The three lowest ¹P° levels of He, with all forces screened at κ = 0.02

Two electrons move in continuous space around a fixed nucleus of charge 2. In atomic units,
H = p₁²/2 + p₂²/2 − 2exp(−0.02r₁)/r₁ − 2exp(−0.02r₂)/r₂ + exp(−0.02r₁₂)/r₁₂.
The ¹P° sector has L = 1, odd parity and symmetry in the positions of 1 and 2. Its continuum starts at E∞, the screened 1s energy of He⁺. Enclose its lowest levels E₁ ≤ E₂ ≤ E₃, relative to the binding energies Bₖ = E∞ − Eₖ, taking the bound on E₄ from a homotopy.

Bounds and the final ranges are rounded outwards (lower ends down, upper ends up), but Ritz values along the path to the nearest. Gaps, shortfalls and margins come from the printed numbers, unless stated otherwise.

The start. Dropping exp(−0.02r₁₂)/r₁₂ leaves H(0), two electrons in −2exp(−0.02r)/r. Counting nodes in interval arithmetic gives −1.96029803 ≤ E∞ ≤ −1.96029802. Every other orbital lies above −0.47, and twice that exceeds E∞, so below E∞ one electron stays in 1s. Screening raises a level by between 0 and 0.04:
orbital | Coulomb | screened ≥ | Coulomb + 0.04
2p | −0.5000000 | −0.4609814 | −0.4600000
3p | −0.2222222 | −0.1846128 | −0.1822222
4p | −0.1250000 | −0.0892540 | −0.0850000
5p | −0.0800000 | −0.0464889 | −0.0400000
6p | −0.0555556 | −0.0245667 | −0.0155556
7p | −0.0408163 | −0.0125625 | −0.0008163
8p | −0.0312500 | −0.0058715 | 0.0087500
9p | −0.0246914 | −0.0022674 | 0.0153086
Adding E∞, the lowest ¹P° levels of H(0) are at least −2.42128 (1s2p), −2.14492 (1s3p), −2.04956 (1s4p), −2.00679 (1s5p), −1.98487 (1s6p), −1.97287 (1s7p), −1.96617 (1s8p) and −1.96257 (1s9p).

The homotopy. H(t) = H(0) + t exp(−0.02r₁₂)/r₁₂ increases with t, so a lower bound on a level holds for all later t. Each step picks a t at which level j is still under the known bound ρ on level j + 1, and bounds level j by Temple's inequality, Eⱼ ≥ ⟨H⟩ − σ²/(ρ − ⟨H⟩), for a function of 156 terms with variance σ². It starts from H(0)'s level 8, and rounds each bound down:
t | known | ⟨H(t)⟩ | σ² | new
0.315 | E₈ ≥ −1.96257 | −1.962839 | 6.36e-8 | E₇ ≥ −1.96308
0.575 | E₇ ≥ −1.96308 | −1.963476 | 1.67e-7 | E₆ ≥ −1.9639
0.81 | E₆ ≥ −1.9639 | −1.964376 | 2.777e-7 | E₅ ≥ −1.96496
1 | E₅ ≥ −1.96496 | −1.966136 | 4.22e-7 | E₄ ≥ −1.9665
So the index falls from 8 to 4, and that level's Ritz value at t = 1 is −1.96614.

The lowest Ritz values along the path, in the homotopy's space of 156 terms:
t | E₁ | E₂ | E₃ | E₄ | E₅
0 | −2.42128 | −2.14491 | −2.04955 | −2.00679 | −1.98486
0.25 | −2.30595 | −2.09702 | −2.02491 | −1.99280 | −1.97660
0.5 | −2.20897 | −2.05666 | −2.00437 | −1.98139 | −1.97008
0.75 | −2.12906 | −2.02366 | −1.98790 | −1.97253 | −1.96528
1 | −2.06510 | −1.99775 | −1.97537 | −1.96614 | −1.96213

Temple and Lehmann. Take the bound on E₄ as ρ = −1.9665. No level lies between E₃ and ρ, so (H − E₃)(H + 1.9665) ≥ 0. Any ψ with ⟨H⟩ < −1.9665 and variance σ² then gives E₃ ≥ ⟨H⟩ − σ²/(−1.9665 − ⟨H⟩). Temple's bound uses the third Rayleigh–Ritz function, and Lehmann's the function that maximizes the right-hand side, among
ψ = [w₂P(Ω) + w₁P(Ω − 2)] exp(−2r₁ − 0.19r₂) + w₂P(Ω − 2) exp(−3r₁ − 3r₂) + (1 ↔ 2),
where wⱼ = xⱼ + iyⱼ, and each P(n) is any polynomial of degree n in r₁, r₂, r₁₂ (absent for n < 0). The table gives the Ritz upper bound, that function's variance, the two lower bounds, and the gap from Lehmann to Ritz.
Ω | terms | Ritz | σ² | Temple | Lehmann | gap/B₃ | seconds
1 | 4 | 0.001 | 1.35 | – | – | – | 0.06
2 | 12 | −1.97344 | 2.81e-4 | −2.014 | −1.9831 | 0.64 | 0.2
3 | 28 | −1.97484 | 5.01e-4 | −2.035 | −1.9772 | 0.16 | 0.4
4 | 55 | −1.97526 | 4.17e-4 | −2.023 | −1.97623 | 0.064 | 0.8
5 | 96 | −1.97534 | 2.095e-4 | −2.000 | −1.97617 | 0.055 | 2
6 | 154 | −1.97536 | 8.04e-5 | −1.9845 | −1.97601 | 0.043 | 5
Up to Ω = 1 the Ritz value exceeds −1.9665, so no lower bound is given. Interval arithmetic certifies −1.97601 ≤ E₃ ≤ −1.97536, and the upper bound gives the scale B₃ ≈ 0.01506.

A certificate of 10 terms:
ψ = (1 − 1.11r₂ − 0.0226r₁₂ + 0.186r₂² + 0.00358r₂r₁₂ − 0.00714r₂³ − 0.000121r₂²r₁₂) w₂ exp(−2r₁ − 0.19r₂) + (−0.000157r₁₂) w₁ exp(−2r₁ − 0.19r₂) + (−3.94r₂ − 3.27r₁) w₂ exp(−3r₁ − 3r₂) + (1 ↔ 2)
has ⟨H⟩ ≈ −1.97110 and σ² ≈ 2.79e-5. Subtracting 2.79e-5/0.0046 gives E₃ ≥ −1.9772, which is 0.12 B₃ short of the upper bound. Refitting without each term in turn, with unrounded coefficients, multiplies the shortfall by 1.0, 1.4, 1.0, 2.3, 1.0, 4.0, 1.0, 1.0, 1.0, 1.0.

Where the slack in E₃ is. By quadrature, each range of the larger distance holds these shares of the Ritz function's probability and variance:
max(r₁, r₂) | probability at Ω = 5 | σ² at Ω = 2 | σ² at Ω = 5
below 0.2 | < 0.1% | 0.3% | 6.4%
0.2 to 2 | 0.6% | 73.1% | 68.3%
2 to 20 | 22.1% | 24.7% | 21.8%
20 to 60 | 77.3% | 1.9% | 3.1%
above 60 | < 0.1% | < 0.1% | 0.4%

Level 2. The lower bound on E₃, rounded down, now serves as ρ = −1.9761, with
ψ = [w₂P(Ω) + w₁P(Ω − 2)] exp(−2r₁ − 0.56r₂) + w₂P(Ω − 2) exp(−3r₁ − 3r₂) + (1 ↔ 2).
Ω | terms | Ritz | σ² | Temple | Lehmann | gap/B₂ | seconds
1 | 4 | −1.928 | 0.0560 | – | – | – | 0.06
2 | 12 | −1.987 | 0.00674 | −2.61 | −2.068 | 2.2 | 0.2
3 | 28 | −1.9954 | 0.00277 | −2.14 | −2.018 | 0.60 | 0.4
4 | 55 | −1.9973 | 6.43e-4 | −2.028 | −1.9999 | 0.069 | 0.8
5 | 96 | −1.99768 | 1.65e-4 | −2.0054 | −1.99801 | 0.0088 | 2
6 | 154 | −1.997745 | 2.70e-5 | −1.9990 | −1.997777 | 8.5e-4 | 4
Up to Ω = 1 the Ritz value exceeds −1.9761, so no lower bound is given. So −1.997777 ≤ E₂ ≤ −1.997745, and the upper bound gives the scale B₂ ≈ 0.03745.

A certificate of 9 terms:
ψ = (1 + 0.02r₁₂ + 0.11r₂² − 0.15r₁r₂ + 0.15r₁r₁₂ − 0.028r₂³ + 0.014r₁r₂² − 0.014r₁r₁₂²) w₂ exp(−2r₁ − 0.56r₂) + (r₁₂) w₂ exp(−3r₁ − 3r₂) + (1 ↔ 2)
has ⟨H⟩ ≈ −1.9979 and σ² ≈ 7.98e-4. Subtracting 7.98e-4/0.0218 gives E₂ ≥ −2.035, which is 0.99 B₂ short of the upper bound. Refitted without each term in turn, the shortfall grows by factors of 1.3, 1.0, 1.4, 1.3, 1.3, 2.0, 1.3, 1.3, 1.1.

Uncertified moments of three trial functions for E₂, where a cusp is the mean logarithmic slope of ψ at contact:
function | Ritz, Ω = 2 | Lehmann, Ω = 2 (mostly level 1) | Ritz, Ω = 6
⟨r₁⟩ = ⟨r₂⟩ | 4.827 | 4.624 | 6.783
⟨r₁₂⟩ | 8.948 | 8.536 | 12.84
⟨1/r₁₂⟩ | 0.1606 | 0.1311 | 0.1076
cusp in r₁ (Kato's value: −2) | −2.008 | −2.000 | −2.000

Level 1. The lower bound on E₂, rounded down, now serves as ρ = −1.9978, with
ψ = [w₂P(Ω) + w₁P(Ω − 2)] exp(−2r₁ − 0.85r₂) + w₂P(Ω − 2) exp(−3r₁ − 3r₂) + (1 ↔ 2).
Ω | terms | Ritz | σ² | Temple | Lehmann | gap/B₁ | seconds
0 | 1 | −1.99 | 0.0887 | – | – | – | 0.03
1 | 4 | −2.054 | 0.00968 | −2.23 | −2.21 | 1.5 | 0.06
2 | 12 | −2.063 | 0.00296 | −2.109 | −2.076 | 0.12 | 0.2
3 | 28 | −2.0649 | 5.61e-4 | −2.0733 | −2.0666 | 0.016 | 0.4
4 | 55 | −2.06508 | 8.30e-5 | −2.0664 | −2.06527 | 0.0018 | 0.8
5 | 96 | −2.065104 | 8.85e-6 | −2.06524 | −2.065122 | 1.7e-4 | 2
6 | 154 | −2.0651054 | 8.20e-7 | −2.065118 | −2.0651067 | 1.2e-5 | 4
Up to Ω = 0 the Ritz value exceeds −1.9978, so no lower bound is given. At Ω = 2, by the unrounded values, Lehmann gives up about 8.8e-4 in ⟨H⟩ to cut σ² from 0.00296 to 8.56e-4. So −2.0651067 ≤ E₁ ≤ −2.0651054, and the upper bound gives the scale B₁ ≈ 0.1048.

A certificate of 8 terms:
ψ = (1 + 0.36r₂ + 0.39r₁₂ − 0.14r₁r₂ + 0.14r₁r₁₂ − 0.074r₁₂² + 0.035r₂³ + 0.0079r₂r₁₂²) w₂ exp(−2r₁ − 0.85r₂) + (1 ↔ 2)
has ⟨H⟩ ≈ −2.06449 and σ² ≈ 4.78e-4. Subtracting 4.78e-4/0.06669 gives E₁ ≥ −2.0717, which is 0.063 B₁ short of the upper bound. Refitted without each term in turn, the shortfall grows by factors of 6.6, 2.5, 4.0, 2.8, 2.8, 2.2, 8.3, 1.5.

What mattered for E₁. With the space at Ω = 5 restricted in one way at a time, the unrounded bounds lie this far from the unrounded Ritz value at Ω = 6, in units of B₁:
restriction | terms | Ritz above | Lehmann below
full space | 96 | 1.3e-5 | 1.5e-4
without exp(−3r₁ − 3r₂) | 76 | 3.5e-5 | 0.0017
no r₁₂ in P | 41 | 0.012 | 0.16
even powers of r₁₂ in P | 60 | 0.0013 | 0.11
P linear in r₁₂ | 68 | 1.6e-4 | 0.025
P quadratic in r₁₂ | 84 | 1.7e-5 | 0.0014
only the factor w₂ | 76 | 1.5e-5 | 1.8e-4

What the starting level buys:
start at t = 0 | steps in t | E₄ ≥ | margin over E₃'s upper bound, in B₃
E₄ ≥ −2.00679 | none | −2.00679 | too low
E₅ ≥ −1.98487 | 0.4 | −1.98643 | too low
E₆ ≥ −1.97287 | 0.365, 0.68 | −1.97563 | too low
E₇ ≥ −1.96617 | 0.34, 0.625, 0.885 | −1.9696 | 0.38
E₈ ≥ −1.96257 | 0.315, 0.575, 0.81, 1 | −1.9665 | 0.59

What follows. One unit of energy is about 27.211 eV, and the approximate values come from the lower ends. The last 2 columns show how far each lower bound falls short of the best upper one, divided by that level's scale.
k | Bₖ | ≈ Bₖ in eV | H(0) | Lehmann
1 | 0.1048073 to 0.1048087 | 2.85 | 3.4 | 1.2e-5
2 | 0.037446 to 0.037479 | 1.02 | 3.9 | 8.5e-4
3 | 0.01506 to 0.01572 | 0.410 | 4.9 | 0.043
The fourth ¹P° level is bound by at most 0.0063.